Spin- and valley-polarized electrons in graphene's n = 1 Landau level at ν = 2/3 with Thomas–Fermi repulsion: bounds in the thermodynamic limit

Spin- and valley-polarized electrons are restricted to graphene's n = 1 Landau level of the infinite plane, at filling ν = 2/3. In units of the magnetic length ℓ and e²/ℓ, the potential's Fourier transform is 2πf(q)/q with f = q/(1 + q), the level's form factor is F(q) exp(−q²/4) with F = 1 − (1/4) q², and a uniform background cancels the q = 0 term. Bound e, the least energy per particle of a translation-invariant state.

Bounds are rounded outwards (lower ones down, upper ones up). Gaps come from the printed numbers.

A full level has the exchange energy −X, with X = ½∫ f F² exp(−q²/2) dq ≈ 0.135342 (rounded up), and uniform Hartree–Fock has e₀ = −νX ≈ −0.09023. Fourier components b_G of the local filling add Σ b_G² U(G)/(2ν), where U is the direct minus the exchange potential. These periodic states (the crystals are triangular), averaged over translations, bound e from above. Each shows its first shells with |b_G| > 0.002, with U at the unrounded G, and r collects the other shells and the rounding.
Stripes of wave number 1.55, G ≈ 1.55, 3.10, 6.20: e₀ + (3/4)·[2·0.276²·(−0.151) + 2·0.138²·(−0.050) + 2·0.069²·(−0.004) + r] ≤ −0.108, with r ≈ −2×10⁻⁵.
Hole crystal, G ≈ 1.56, 2.69, 3.11: e₀ + (3/4)·[6·0.182²·(−0.152) + 6·0.055²·(−0.076) + 6·0.029²·(−0.050) + r] ≤ −0.11404, with r ≈ 8.4×10⁻⁵.
Two-hole bubbles, G ≈ 1.10, 1.90, 2.20: e₀ + (3/4)·[6·0.172²·(−0.078) + 6·0.013²·(−0.143) + 6·0.021²·(−0.119) + r] ≤ −0.102, with r ≈ −0.002.
Three-hole bubbles, G ≈ 0.90, 1.56, 1.80: e₀ + (3/4)·[6·0.170²·0.003 + 6·0.006²·(−0.152) + 6·0.027²·(−0.149) + r] ≤ −0.092, with r ≈ −0.003.

The pair projector on relative angular momentum m has the Fourier transform 4π L_m(q²) exp(−q²/2), with Laguerre's L_m. A positive-definite interaction costs at least its Hartree energy less its self-energy, which for that projector is ν − (−1)^m per particle. Pairs with even m don't occur, so their energies can be changed freely, and the others can be lowered. So add any pair energies w_m with w_m ≤ 0 for odd m and P(q) = f F² + 2q Σ w_m L_m(q²) ≥ 0 for q ≥ 0. As hole pairs can't be negative, the number of pairs per particle at each odd m is also at least 2(2ν − 1)/ν = 1. Then e ≥ −X − (1/3) Σ_even w_m + (2/3) Σ_odd w_m.
With w₀, …, w₂ = −0.059, −0.024, 0, Σ w_m L_m(x) = −0.083 + 0.024 x, at x = q². An exact root count shows P ≥ 0, with a local minimum of 0.0015 at q ≈ 1.73. So e ≥ −0.135342 + (−1/3)·(−0.059) + (2/3)·(−0.024) ≥ −0.13168.
With w₀, …, w₄ = −0.1159, −0.0471, −0.0191, 0, 0.0014, Σ w_m L_m(x) = −0.1807 + 0.0797 x − 0.0107 x²/2! − 0.0056 x³/3! + 0.0014 x⁴/4!, at x = q². An exact root count shows P ≥ 0, with local minima of 0.00012 at q ≈ 1.59 and 0.00052 at q ≈ 3.07. So e ≥ −0.135342 + (−1/3)·(−0.1336) + (2/3)·(−0.0471) ≥ −0.12221.

The table gives the best such bound, with w_m to six places, as more m are used, so its rows are separate certificates that can beat the more coarsely rounded working above. It also describes the dual optimum (uncertified): the rings where P = 0, which carry all its structure factor, and its pairs per particle in each channel, which would be 4/3 without correlations.
m ≤ | e ≥ | gap | first rings, q | pairs, m = 1, 3, … | time
0 | −0.13535 | 90% | – | – | 60 ms
2 | −0.13153 | 73% | 1.73 | 1.00 | 0.1 s
4 | −0.12220 | 34% | 1.59, 3.08 | 1.00, 1.00 | 0.1 s
6 | −0.12220 | 34% | 1.59, 3.08 | 1.00, 1.00, 2.60 | 0.2 s
8 | −0.12220 | 34% | 1.59, 3.08 | 1.00, 1.00, 2.60, 1.23 | 0.1 s
12 | −0.12188 | 33% | 1.57, 2.61, 3.20 | 1.00, 1.07, 2.35, 1.10 | 0.4 s
20 | −0.12174 | 32% | 1.55, 2.20, 2.85 | 1.00, 1.09, 2.24, 1.22 | 0.6 s
32 | −0.12172 | 32% | 1.55, 2.05, 2.61 | 1.00, 1.10, 2.22, 1.24 | 1 s
So −0.12172 ≤ e ≤ −0.11404, with the lower bound from the row m ≤ 32, whose own certificate isn't printed. Gaps are shares of e₀ − (−0.11404) = 0.02381, and include the trial state's error.

Other fillings, with m ≤ 20:
ν | e ≥ | e ≤ | best state tried
1/6 | −0.06382 | −0.06191 | electron crystal
1/4 | −0.08828 | −0.08134 | electron crystal
1/3 | −0.10814 | −0.09275 | electron crystal
2/5 | −0.11997 | −0.09782 | electron crystal
1/2 | −0.13213 | −0.10217 | electron crystal